Beyond T2 with three-electron density matrices: SbO⁺, (10e, 8o)

The bond length is set to 1.78 Å. H is the Coulomb Hamiltonian of 10 electrons in the 8 natural orbitals of a ¹A₁ CASSCF/def2-SVP (core potential on Sb) solution, with 10 inner orbitals (5 a₁, 1 a₂, 2 b₁, 2 b₂) kept full. This finite model is defined by its integrals in double precision, and its lower bounds say nothing about the continuum.

Orbitals (C2v labels; main atomic weights):
1 (a₁): mainly s (σ); O 2s 83%, Sb 5s 13%
2 (a₁): σ on Sb; Sb 5s 77%, Sb 5p 8%
3 (a₁): σ; O 2p 72%, Sb 5p 24%
4 (b₁), 5 (b₂): π; O 2p 76%, Sb 5p 23%
6 (b₁), 7 (b₂): π*; Sb 5p 65%, O 2p 23%, non-valence 12%
8 (a₁): σ*; Sb 5p 50%, O 2p 18%, non-valence 19%

The determinant Φ with occupations |22222000⟩ lies at −313.6834 hartree. E is H's lowest singlet eigenvalue, in millihartree (mEh) from there, and −E will be called the correlation energy. How much of the gap that the two-electron conditions leave do the four three-electron conditions close, and which of them matter?

Energy bounds are rounded outwards (lower ones down, upper ones up). The gaps and percentages that follow come from the printed numbers, except the last sentence's shares, which are rounded to add up to 100%.

⟨H⟩ is linear in the one- and two-electron density matrices (the moments), so its minimum under conditions that every state obeys is a lower bound, here certified in interval arithmetic. The minimizing moments are called the optimum. With annihilators a, occupations n = a†a and their total N, ⟨B†B⟩ ≥ 0 for any linear combination B of monomials aa (D), a†a† (Q) or a†a (G). For aaa (T1) or a†aa (T2), the three-electron terms cancel in ⟨B†B + BB†⟩ ≥ 0. The moments are spin-invariant, and obey the sum rules ⟨X(N − 10)⟩ = ⟨XS_z⟩ = 0 for X = 1 or a†a.

Full CI (328 ¹A₁ functions) gives a state Ψ with the leading weights |22222000⟩ 0.898, |22211110⟩ 0.023, |22202200⟩ 0.017, |22220020⟩ 0.017, |22112101⟩ 0.013, |22121011⟩ 0.013. Ψ proves E ≤ −168.7530 and is numerically exact, so a lower bound's gap to that is its own slack. With two-electron moments alone:
conditions | E ≥ | gap | gap over −E | seconds
DQG | −179.54 | 10.787 | 6.4% | 0.3
DQG+T1 | −177.09 | 8.337 | 4.9% | 0.8
DQG+T1+T2 | −170.268 | 1.515 | 0.90% | 4.1

T1 and T2 each ask only that a sum of two squares be positive. With three-electron moments as further unknowns, each square can be held positive alone: ⟨B†B⟩ ≥ 0 for B of type aaa (D3) and a†a†a† (Q3), which add up to T1, and a†aa (E3) and a†a†a (F3), which add up to T2. The sum rules, now also with X = a†a†aa, tie the 120 electron triples to the 45 pairs. The unknowns grow from 352 to 4,488, and the new conditions are matrices of these sizes, by spatial symmetry.
operators | a₁ | a₂ | b₁ | b₂
D3, Q3, spin 1/2 | 52 | 32 | 42 | 42
D3, Q3, spin 3/2 | 12 | 16 | 14 | 14
E3, F3, spin 1/2 | 160 | 96 | 128 | 128
E3, F3, spin 3/2 | 64 | 48 | 56 | 56

Each line below adds some of them to DQG+T1+T2. An eigenvalue is the least value of a condition's mean square over B with coefficients of norm 1, and the last column has those below −10⁻⁵ of the conditions left out, at the optimum found. That optimum is uncertified. Its three-electron moments do not enter ⟨H⟩ and need not be unique, so one violated inequality can sometimes be mended at no cost, even where the whole condition cannot.
added | E ≥ | gap over −E | share of the DQG+T1+T2 gap closed | seconds | eigenvalues
D3 and Q3 | −170.268 | 0.90% | 0% | 93 | E3 −0.010, F3 −0.010
E3 | −169.258 | 0.30% | 67% | 73 | Q3 −0.0011, F3 −0.0016
F3 | −168.9045 | 0.090% | 90% | 93 | D3 −0.00011, Q3 −0.00002, E3 −0.00051
E3 and F3 | −168.8660 | 0.067% | 93% | 101 | Q3 −0.00002
all four | −168.8632 | 0.065% | 93% | 100 | –

With D3 and Q3, the optimum violates E3, for example on orbitals 2 [σ on Sb], 6 [π*] and 8 [σ*]. Take B₁ = a†₂↓a₆↓a₆↑ and B₂ = a†₂↓a₈↓a₈↑.
rounded mean of | Ψ | optimum
B₁†B₁ = (1−n₂↓)n₆↑n₆↓ = n₆↑n₆↓ − n₂↓n₆↑n₆↓ | 0.0016 | 0.0010
B₂†B₂ = (1−n₂↓)n₈↑n₈↓ | 0.0005 | 0.0000
B₁†B₂ = (1−n₂↓)a†₆↑a†₆↓a₈↓a₈↑ | 0.0008 | 0.0010
In the last column B₂ has a mean square of about zero, which by Cauchy–Schwarz leaves no room for such a cross term. For B = B₁ − B₂, ⟨B†B⟩ = 0.0010 + 0.0000 − 2×0.0010 = −0.0010, against 0.0005 in Ψ. T2 lets this pass, because the optimum's ⟨BB†⟩ is about 1.9, which makes up for it. Imposing this 2×2 block alone gains next to nothing.

With E3, the optimum violates F3, for example on orbitals 1 [mainly s (σ)], 2 [σ on Sb] and 3 [σ]. Take B₁ = a†₂↑a†₃↑a₁↓ and B₂ = a†₁↑a†₂↑a₃↓.
rounded mean of | Ψ | optimum
B₁†B₁ = n₁↓(1−n₂↑)(1−n₃↑) = n₁↓ − n₁↓n₂↑ − n₁↓n₃↑ + n₁↓n₂↑n₃↑ | 0.00007 | 0.00005
B₂†B₂ = (1−n₁↑)(1−n₂↑)n₃↓ | 0.00001 | −0.00004
B₁†B₂ = (1−n₂↑)a†₁↑a†₁↓a₃↓a₃↑ | 0.00001 | 0.00039
The last column's −0.00004 for B₂ is already impossible, and the cross term makes it worse. For B = B₁ − B₂, ⟨B†B⟩ = 0.00005 − 0.00004 − 2×0.00039 = −0.00077, against 0.00006 in Ψ. T2 lets this pass, because the optimum's ⟨BB†⟩ is about 0.021, which makes up for it. Imposing this 2×2 block alone gains next to nothing.

The optima can be compared with Ψ. In this selection, n with no arrow counts both spins, and S is an orbital's spin.
rounded mean of | Ψ | all four | DQG+T1+T2 | DQG
n₁ | 1.998 | 1.998 | 1.997 | 1.996
n₂ | 1.993 | 1.993 | 1.993 | 1.987
n₃ | 1.956 | 1.955 | 1.955 | 1.950
n₄, n₅ | 1.918 | 1.918 | 1.916 | 1.908
n₆, n₇ | 0.085 | 0.086 | 0.088 | 0.100
n₈ | 0.047 | 0.047 | 0.048 | 0.052
a†₆↑a†₆↓a₄↓a₄↑ | −0.136 | −0.136 | −0.138 | −0.147
a†₈↑a†₈↓a₃↓a₃↑ | −0.082 | −0.082 | −0.084 | −0.094
a†₆↑a†₆↓a₂↓a₂↑ | −0.036 | −0.036 | −0.036 | −0.048
S₄·S₆ | −0.024 | −0.024 | −0.023 | −0.024
S₃·S₈ | −0.019 | −0.019 | −0.018 | −0.019

So −168.8632 ≤ E ≤ −168.7530. The three-electron conditions divide the gap by about 1.515/0.1102 = 14, for 24 times the run time. What is left is the sum of the certificate's squares in Ψ. In the one found, before rounding, F3 holds 76%, E3 holds 19% and Q3 holds 5%.